A three-state model of the occupation of 3au in biacetyl, bounded by hand

Biacetyl, C₄H₆O₂, has the SMILES CC(=O)C(C)=O, whose order numbers its heavy atoms. The conformer taken has these (x, y, z) in Å and their images under x → −x and (y, z) → (−y, −z): C1 (0, 0.85, −1.79), C2 (0, −0.23, −0.74), O3 (0, −1.43, −0.99), H on C1 (−0.88, 1.50, −1.66), H on C1 (0, 0.40, −2.78). Take the Coulomb Hamiltonian Ĥ of 34 electrons (12 more are frozen) in 18 orbitals: 4ag² 4bu² 5ag² 5bu² 6ag² 6bu² 7ag² 7bu² 1au² 8ag² 1bg² 8bu² 9ag² 2au² 9bu² 2bg² 10ag² of Hartree–Fock (RHF) in cc-pVDZ, and the lowest of the 13 virtual combinations closest to the STO-3G space. A is the occupation of 3au, the number of electrons in that orbital.

Keep only the RHF determinant Φ and the normalized parts 2bg² → 3au² of ĤΦ and 2au² → 3au² of ĤΦ. In that order, rounding defines a finite model. With rows separated by semicolons, the energy above Φ's, in 0.01 Eh, is
H = [0, 8, 5; 8, 79, 12; 5, 12, 89],
and A = 0.1B, with
B = [0, 0, 0; 0, 20, 0; 0, 0, 20].
Enclose ⟨B⟩ in the lowest eigenvector ψ of H, whose eigenvalue is E₀. Bounds are rounded outwards.

The bounds on s² and 2sΔ, and the second proof's energy U, are rounded up before they are used. Widths and the percentage come from the printed numbers.

Without its first row and column, H has Gershgorin discs that start at 79 − 12 = 67 and 89 − 12 = 77. By interlacing, its second eigenvalue is at least β = 67. The discs of B give 0 ≤ B ≤ 20. A trial vector with mean energy U and variance σ² is within an angle of ψ whose sine s obeys s² ≤ σ²/(σ² + (β − U)²). If B has mean b and variance Δ² in it, splitting ψ along and across it gives b − 2sΔ − s²(b − 0) ≤ ⟨B⟩ ≤ b + 2sΔ + s²(20 − b).

Φ itself has U = b = 0, σ² = 8² + 5² = 89 and Δ² = 0. So s² ≤ 89/(89 + 67²) ≈ 0.0195, 2sΔ ≤ 0, and ⟨B⟩ lies in [0.00, 0.39].

First-order perturbation theory gives (1, −8/79, −5/89), and 20 times that rounds to v = (20, −2, −1). Then v·v = 405, Hv = (−21, −10, −13) and Bv = (0, −40, −20), so U = −387/405 ≈ −0.955556, σ² = 710/405 − U² ≈ 0.84000, b = 100/405 ≈ 0.247 and Δ² = 2000/405 − b² ≈ 4.877. So s² ≤ 0.84000/(0.84000 + 67.956²) ≈ 0.000182, 2sΔ ≤ 0.0596, and ⟨B⟩ lies in [0.18, 0.32].

Correcting each entry but the first by its residual over H_ii − U gives (20, −2 + 11.9/80, −1 + 14/90), and 5 times that rounds to v = (100, −9, −4). Then v·v = 10097, Hv = (−92, 41, 36) and Bv = (0, −180, −80), so U = −9713/10097 ≈ −0.961969, σ² = 11441/10097 − U² ≈ 0.20772, b = 1940/10097 ≈ 0.192 and Δ² = 38800/10097 − b² ≈ 3.806. So s² ≤ 0.20772/(0.20772 + 67.962²) ≈ 4.50×10⁻⁵, 2sΔ ≤ 0.0262, and ⟨B⟩ lies in [0.165, 0.220].

Correcting each entry but the first by its residual over H_ii − U gives (100, −9 − 32.3/80, −4 − 32.2/90), and 5 times that rounds to v = (500, −47, −22). Then v·v = 252693, Hv = (−486, 23, −22) and Bv = (0, −940, −440), so U = −243597/252693 ≈ −0.96400375, σ² = 237209/252693 − U² ≈ 0.0094208, b = 53860/252693 ≈ 0.213 and Δ² = 1077200/252693 − b² ≈ 4.217. So s² ≤ 0.0094208/(0.0094208 + 67.964²) ≈ 2.04×10⁻⁶, 2sΔ ≤ 0.00587, and ⟨B⟩ lies in [0.207, 0.220].

A second proof needs no gap. If H + λB − L is positive, its mean in ψ gives λ⟨B⟩ ≥ L − E₀ ≥ L − U, with U = −0.964 from the last v. Each L is just under the lowest eigenvalue of H + λB, found numerically, at the best of 12 round λ of each sign. For λ = 0.05 and L = −0.95372 that matrix is [0.95372, 8, 5; 8, 80.95372, 12; 5, 12, 90.95372]. Eliminating from the last row up, exactly but shown rounded, leaves [0.678855, 7.340324; 7.340324, 79.370497], and finally 0.678855 − 7.340324²/79.370497 ≈ 9×10⁻⁶. All pivots are positive, so ⟨B⟩ ≥ (−0.95372 + 0.964)/0.05 = 0.2056.

For λ = −0.05 and L = −0.97473 that matrix is [0.97473, 8, 5; 8, 78.97473, 12; 5, 12, 88.97473]. Eliminating from the last row up, exactly but shown rounded, leaves [0.693751, 7.325651; 7.325651, 77.356293], and finally 0.693751 − 7.325651²/77.356293 ≈ 1×10⁻⁵. All pivots are positive, so ⟨B⟩ ≤ (−0.97473 + 0.964)/(−0.05) = 0.2146.

The second proof's interval is 1.4 times narrower than the first proof's best. Together they put ⟨B⟩ in [0.207, 0.2146], and this model's ⟨A⟩ in [0.0207, 0.02146]. Diagonalization (uncertified) gives E₀ = −0.96410, a second eigenvalue of 71.2 against β = 67, and ⟨B⟩ = 0.210, of whose size the width is 3.6%. With all ¹Ag states of these orbitals, ⟨A⟩ would be 0.04; the bounds cover neither the truncation nor the rounding.